17 + 4 + 3 unequal charges on the sphere S² with the long-range repulsion −r

24 classical particles lie on the unit sphere in ℝ³: 17 of kind A with charge q = 1, 4 of kind B with charge q = 6 and 3 of kind C with charge q = 10. A pair at chord distance r has the energy qq′ times −r. Enclose the lowest total energy E₀.

Bounds are rounded outwards (lower ones down, upper ones up). Unless stated otherwise, gaps come from the printed bounds, and shares of the gap are rounded so that they add up.

With t = x·y = 1 − r²/2, two unit charges have f(t) = −(2 − 2t)^(1/2). The zonal polynomials of S² are P₁ = t, P₂ = (3t² − 1)/2, P₃ = (5t³ − 3t)/2, P₄ = (35t⁴ − 30t² + 3)/8, … By the addition theorem, Σ_ij z_i z_j P_k(t_ij) ≥ 0 for any weights z.

First take z = q. Then any h = Σ c_k P_k ≤ f with c₁, c₂, … ≥ 0 gives E₀ ≥ [5041c₀ − 461h(1)]/2, as Σq = 71 and Σq² = 461. That is the Delsarte–Yudin problem for M = 5041/461 ≈ 10.935 equal particles. If their low multipoles vanished, a particle's partners would have Σ t^j = M⟨t^j⟩ − 1, with the uniform average ⟨t^j⟩, that is −1, 2.645, −1, 1.187, −1, … The best h of degree m touches f at the nodes t of their Gauss or Radau rule, with weights w, and proves 230.5 Σ w f. The table uses the unrounded t and w.
m | t (w) | f(t) | lower bound
1 | −0.101 (9.93) | −1.484 | −3398
2 | −1 (2.39), 0.184 (7.55) | −2.000, −1.277 | −3323.3
3 | −0.652 (4.54), 0.364 (5.39) | −1.818, −1.128 | −3305.3
4 | −1 (0.8), −0.492 (4.35), 0.406 (4.78) | −2.000, −1.728, −1.090 | −3303.29

A single h touches f at the same t for all pairs, whatever their charges. Instead give pairs of the kinds a and b their own h_ab = c_ab + Σ G_k[a, b] P_k ≤ f. If the matrices G_k are positive semidefinite, each multipole term T_k = ½ Σ_ij q_i q_j G_k[a_i, a_j] P_k(t_ij) is nonnegative, and E is a constant plus Σ_pairs qq′(f − h_ab) + Σ T_k. A certificate of degree 3, checked in interval arithmetic, is
h_AA = −1.34921 + 0.785 P₁ + 0.1611 P₂ + 0.0675 P₃
h_AB = −1.34794 + 0.7719 P₁ + 0.1474 P₂ + 0.0453 P₃
h_AC = −1.35065 + 0.7581 P₁ + 0.1319 P₂ + 0.0315 P₃
h_BB = −1.35022 + 0.7593 P₁ + 0.135 P₂ + 0.0315 P₃
h_BC = −1.35475 + 0.7456 P₁ + 0.1207 P₂ + 0.0221 P₃
h_CC = −1.36026 + 0.7323 P₁ + 0.108 P₂ + 0.0156 P₃
The G_k pass an exact positivity test, with determinants 2.1×10⁻⁸, 1.2×10⁻¹⁰, 4.5×10⁻⁹. The constant is qq′c_ab for each pair, less ½q² Σ_k G_k[a, a] for each particle:
E₀ ≥ 136 × (−1.34921) + 408 × (−1.34794) + 510 × (−1.35065) + 216 × (−1.35022) + 720 × (−1.35475) + 300 × (−1.36026) − 8.5 × 1.0136 − 72 × 0.9258 − 150 × 0.8559 = −3301.0873.

Semidefinite programs give the best certificates. The middle columns are the dual optimum's nearest shell with at least 0.05 partners, as t (partners), and are uncertified.
degree | A around A | A around B | A around C | B around B | B around C | C around C | lower bound | seconds
1 | 0.069 (16) | −0.002 (17) | −0.074 (17) | −0.079 (3) | −0.156 (4) | −0.239 (2) | −3395.1 | 0.1
2 | 0.426 (13.82) | 0.322 (12.69) | 0.214 (11.86) | 0.207 (2.77) | 0.089 (2.7) | −0.039 (2) | −3320.2 | 0.2
3 | 0.675 (11.12) | 0.538 (9.58) | 0.36 (6.43) | 0.393 (0.99) | 0.213 (2.99) | 0.044 (1.41) | −3301.01 | 0.2
5 | 0.828 (8.03) | 0.607 (5.8) | 0.421 (6.2) | 0.426 (2.03) | 0.245 (1.88) | 0.059 (2) | −3296.53 | 0.4
8 | 0.888 (5.66) | 0.656 (5.45) | 0.461 (2.09) | 0.432 (1.07) | 0.258 (2.44) | 0.1 (1.99) | −3295.453 | 0.6
13 | 0.915 (4.01) | 0.663 (4.52) | 0.468 (1.62) | 0.459 (1.01) | 0.265 (2.51) | 0.1 (1.97) | −3295.281 | 0.8
22 | 0.915 (4) | 0.665 (4.48) | 0.469 (1.63) | 0.458 (1.01) | 0.264 (2.51) | 0.1 (1.97) | −3295.280 | 1.6

The best of 800 numerical descents (point group Cs) has its nearest pairs in these ranges (up to four in a row).
pairs | t (partners) | energy of all such pairs
A around A | 0.94 to 0.82 (4.24), 0.76 to 0.59 (4.59), 0.5 to 0.34 (3.06), 0.23 (0.47) | −124.4773
A around B | 0.7 to 0.65 (4), 0.44 to 0.34 (4), 0.28 to 0.25 (1), 0.07 to 0.04 (2.5) | −515.0802
A around C | 0.53 to 0.51 (1.33), 0.21 to 0.17 (1.33), −0.15 to −0.17 (1.33), −0.23 (0.67) | −851.8175
B around B | 0.47 (1), −0.43 (1), −0.51 (0.5), −0.67 (0.5) | −323.9052
B around C | 0.29 to 0.25 (2.33), −0.69 (0.67), −0.86 to −0.89 (1) | −1077.6131
C around C | 0.11 to 0.09 (2) | −402.2389
So −3295.280 ≤ E₀ ≤ −3295.132. Relative to the correlation energy (the 241.8 saved over random positions), the gap is 3.4% with a single h of degree 4, and with matrices 41% at degree 1, 10% at 2, 2.4% at 3, 0.58% at 5, 0.13% at 8, 0.062% at 13 and 0.061% at 22.

From unrounded values, the last gap comes from f − h on AB pairs (15%), T₇ (13%), T₃ (12%), f − h on AC pairs (10%) and other terms, each no larger (50% in all). In the degree-22 certificate, the top eigenvectors of G₁, G₂, …, times the charges, weight a C 9.59, 7.7, 4.47, 0.99, −1.46 times as much as an A, against the charge ratio 10.